The order of the unnatural-parity 2p 4ℓ levels of charges −1, −1, +3 with masses 2, 1, ∞

Particles 1, 2 and 3 have charges −1, −1, +3 and masses 2, 1, ∞, and move in continuous space. With ħ = 1,
H = p₁²/4 + p₂²/2 − 3/r₁ − 3/r₂ + 1/r₁₂,
where r₁ and r₂ are measured from particle 3.
Without the repulsion, the third Pᵉ, the second D° and the lowest Fᵉ levels coincide, in the shell 2p 4ℓ. Only the levels of parity (−1)^(L+1) are meant (ᵉ is even and ° odd), whose sectors have no s orbitals. In all these sectors the continuum starts at E∞ = −2.25, the 2p energy of the pair (1, 3). Prove in which order the levels lie, by enclosing their binding energies B = E∞ − E.

Bounds and intervals are rounded outwards (lower ends down, upper ends up). So are the percentages, which come from the printed intervals.

First-order perturbation theory, which proves no order, starts from B = 0.2813 and raises the energies by these amounts:
level | direct repulsion | B
Pᵉ | 0.1748 | 0.1065
D° | 0.1831 | 0.0982
Fᵉ | 0.1858 | 0.0955
It suggests the energy order Pᵉ < D° < Fᵉ.

A proof needs an upper bound on one level to fall below a lower bound on another. Bazley's projection replaces 1/r₁₂ by the inverse of the matrix of r₁₂ on j hydrogenic states, which by Cauchy–Schwarz lowers every level. It bounds B for each level and for the next one of its sector:
level | j | B ≤ | next level's B ≤ | exponents of r₁, r₂ in its trial function
Pᵉ | 13 | 0.1353 | 0.0853 | (3, 0.65) (3.5, 3.5)
D° | 11 | 0.1285 | 0.0819 | (3, 0.65) (3.5, 3.5)
Fᵉ | 9 | 0.1262 | 0.0807 | (3, 0.65) (2.3, 2.3)

With ρ the bound on the next level, Temple's inequality E ≥ ⟨H⟩ − σ²/(ρ − ⟨H⟩) turns a function of small variance σ² into a lower bound, and Lehmann's method picks the best one. Rayleigh–Ritz gives the upper bound. The functions are those exponentials times angular factors and polynomials of degree up to Ω in r₁, r₂, r₁₂. Some exponents were tuned beforehand with dozens of terms, which the times leave out. Brackets give the best interval for B so far, Bazley's bound included. A level is refined, up to Ω = 11 or 380 terms, only while its interval overlaps another's, and otherwise keeps its last one.
Ω = 2 (up to 16 terms, 0.2 s): Pᵉ [0.1149, 0.1353], D° [0.1246, 0.1285], Fᵉ [0.12549, 0.12571]. Nothing new is decided.
Ω = 3 (up to 38 terms, 0.4 s): Pᵉ [0.1297, 0.1353], D° [0.1265, 0.1277], Fᵉ [0.125559, 0.125576]. In energy, this puts Pᵉ below D° and Fᵉ; D° below Fᵉ.

So the energies obey Pᵉ < D° < Fᵉ. Between neighbours whose order is proved, B falls by 1.5 to 6.6% from Pᵉ to D° and 0.73 to 1.7% from D° to Fᵉ. First order has every proved pair right. Upper bounds on the energies alone would have put, for example, Fᵉ below D° at Ω = 2.